Critical couplings of the tail 1/r⁵ with interior 2/r − 1, from Birman–Schwinger traces

In the continuum in three dimensions, H = −∇² − g v(r) (ħ = 1, mass ½), with v(r) = 2/r − 1 for r < 1 and v(r) = 1/r⁵ beyond. Bound states with ℓ = 0 appear at couplings g₁ < g₂ < …. Bound the first two from the sums Tₙ = Σⱼ gⱼ⁻ⁿ, then repeat for ℓ = 1 and for ℓ = 2.

Bounds are rounded outwards (lower ones down, upper ones up). Percentages come from the printed numbers.

At zero energy and r < 1 the radial function is f, with f″ + 2f′/r = −g v f and f(0) = 1, and for r > 1 the decaying radial function is h/r, with h″ = −g v h and h(∞) = 1. They match when the Jost function D(g) = f h + (f′h − f h′), at r = 1, vanishes. In f = Σ(−g)ⁿfₙ and h = Σ(−g)ⁿhₙ, each order multiplies by v and then turns r^p into r^(p+2)/((p + 2)(p + 3)) inside, and r^(−p) into r^(2−p)/((p − 2)(p − 1)) outside. With D = Σ(−g)ⁿdₙ:

f₁ = r − r²/6 and h₁ = 1/(12r³), so at r = 1, f₁ = 5/6, f₁′ = 2/3, h₁′ = −1/4
d₁ = 3/2 + 1/3 = 11/6 ≈ 1.833333
f₂ = r²/3 − r³/9 + r⁴/120 and h₂ = 1/(504r⁶), so at r = 1, f₂ = 83/360, f₂′ = 11/30, h₂′ = −1/84
d₂ = 43/72 + 1/3 + 1/72 = 17/18 ≈ 0.9444444
f₃ = r³/18 − r⁴/36 + 23r⁵/5400 − r⁶/5040 and h₃ = 1/(45360r⁹), so at r = 1, f₃ = 2407/75600, f₃′ = 143/1890, h₃′ = −1/5040
d₃ = 43/400 + 29/270 + 13/1008 + 1/4536 = 1847/8100 ≈ 0.2280247
d₄ = 1219753/38102400, d₅ = 1749911/594397440, d₆ ≈ 0.0001912946

Decimals are shown rounded, and later steps use unrounded values. D is the determinant Π(1 − g/gⱼ) of a positive kernel, so T₁ = d₁, T₂ = d₁T₁ − 2d₂, and so on by Newton's identities:

T₂ = 121/36 − 17/9 = 53/36 ≈ 1.472222
T₃ = 583/216 − 187/108 + 1847/2700 = 991/600 ≈ 1.651667
T₄ = 10901/3600 − 901/648 + 20317/48600 − 1219753/9525600 = 244823/127008 ≈ 1.927619
T₅ ≈ 2.265794, T₆ ≈ 2.667167

Positivity means Tₙ^(−1/n) < g₁ < Tₙ₋₁/Tₙ. By Bonferroni's inequalities, the first zero of D cut off at order n is a lower bound for odd n and an upper one for even n. A validated node count gives 0.84917944 < g₁ < 0.84917945, and brackets give each printed bound's relative error, from the middle of that interval.

n | Tₙ^(−1/n) | Tₙ₋₁/Tₙ | zero at order n
1 | 0.545 (36%) | none | 0.545 (36%)
2 | 0.824 (3.0%) | 1.246 (47%) | none
3 | 0.8459 (0.39%) | 0.892 (5.0%) | 0.828 (2.5%)
4 | 0.84868 (0.059%) | 0.8569 (0.91%) | 0.8511 (0.23%)
5 | 0.849094 (0.010%) | 0.8508 (0.19%) | 0.84907 (0.013%)
6 | 0.849164 (0.0018%) | 0.84952 (0.040%) | 0.8491839 (0.00052%)

Four traces also define a 2×2 Ritz problem, (T₁ − gT₂)(T₃ − gT₄) = (T₂ − gT₃)², or g² − 10.03225g + 7.832312 = 0. Its roots G₁ ≈ 0.85329 and G₂ ≈ 9.1790 give g₁ ≤ 0.8533, 1.9 times closer than T₃/T₄, and g₂ ≤ 9.18. Taking G₂⁻⁴ ≈ 0.000141 out of T₄ raises that trace's bound from 0.848681 to g₁ ≥ 0.848696, which removes 3.0% of its error. Taking G₁⁻² ≈ 1.3734 out of T₂ gives g₂ ≥ 3.18, which is 18% below the node count's g₂ ≈ 3.8926.

For ℓ = 1, the divisors are (p + 2)(p + 5) and (p − 2)(p + 1), and D = f h + (f′h − f h′)/3:
f₁ = r/2 − r²/10 and h₁ = 1/(18r³), so at r = 1, f₁ = 2/5, f₁′ = 3/10, h₁′ = −1/6
d₁ = 1/2 + 1/9 = 11/18 ≈ 0.6111111
f₂ = r²/10 − 7r³/180 + r⁴/280 and h₂ = 1/(972r⁶), so at r = 1, f₂ = 163/2520, f₂′ = 41/420, h₂′ = −1/162
d₂ = 7/72 + 1/20 + 1/324 = 487/3240 ≈ 0.1503086
f₃ = r³/90 − 2r⁴/315 + 29r⁵/25200 − r⁶/15120 and h₃ = 1/(104976r⁹), so at r = 1, f₃ = 221/37800, f₃′ = 67/5040, h₃′ = −1/11664
d₃ = 37/3600 + 17/1890 + 13/9720 + 1/26244 = 379321/18370800 ≈ 0.02064804
d₄ ≈ 0.001832177
T₂ = 121/324 − 487/1620 = 59/810 ≈ 0.07283951
T₃ = 649/14580 − 5357/58320 + 379321/6123600 = 11177/765450 ≈ 0.01460187
T₄ ≈ 0.008923364 − 0.010948407 + 0.012618246 − 0.007328708 ≈ 0.003264495
Then g² − 37.90761g + 147.2456 = 0, so 4.183 ≤ g₁ ≤ 4.40 and, from T₃, 7.08 ≤ g₂ ≤ 33.6.

For ℓ = 2, the divisors are (p + 2)(p + 7) and (p − 2)(p + 3), and D = f h + (f′h − f h′)/5:
f₁ = r/3 − r²/14 and h₁ = 1/(24r³), so at r = 1, f₁ = 11/42, f₁′ = 4/21, h₁′ = −1/8
d₁ = 3/10 + 1/15 = 11/30 ≈ 0.3666667
f₂ = r²/21 − 5r³/252 + r⁴/504 and h₂ = 1/(1584r⁶), so at r = 1, f₂ = 5/168, f₂′ = 11/252, h₂′ = −1/264
d₂ = 97/2520 + 2/105 + 1/720 = 33/560 ≈ 0.05892857
f₃ = r³/252 − 11r⁴/4536 + r⁵/2100 − r⁶/33264 and h₃ = 1/(199584r⁹), so at r = 1, f₃ = 709/356400, f₃′ = 157/35640, h₃′ = −1/22176
d₃ = 31/10800 + 71/30240 + 43/110880 + 1/71280 = 2003/356400 ≈ 0.005620090
d₄ = 23003/63504000
T₂ = 121/900 − 33/280 = 209/12600 ≈ 0.01658730
T₃ = 2299/378000 − 121/5600 + 2003/118800 = 3701/2772000 ≈ 0.001335137
T₄ = 3701/7560000 − 2299/2352000 + 2003/972000 − 23003/15876000 = 117991/952560000 ≈ 0.0001238673
Then g² − 85.54737g + 788.1838 = 0, so 9.47 ≤ g₁ ≤ 10.51 and, from T₃, 12.8 ≤ g₂ ≤ 75.1.

In these two cases node counts give g₁ ≈ 4.2234 and 9.7211, and g₂ ≈ 9.8001 and 17.886, so g₂/g₁ goes from 4.58 to 2.32 and 1.84. Bargmann's 1/T₁ now falls short of g₁ by 61% and 72%, and T₂^(−1/2) by 12% and 20%. Since 9.18 < 9.47, the second ℓ = 0 level binds before the first ℓ = 2 level.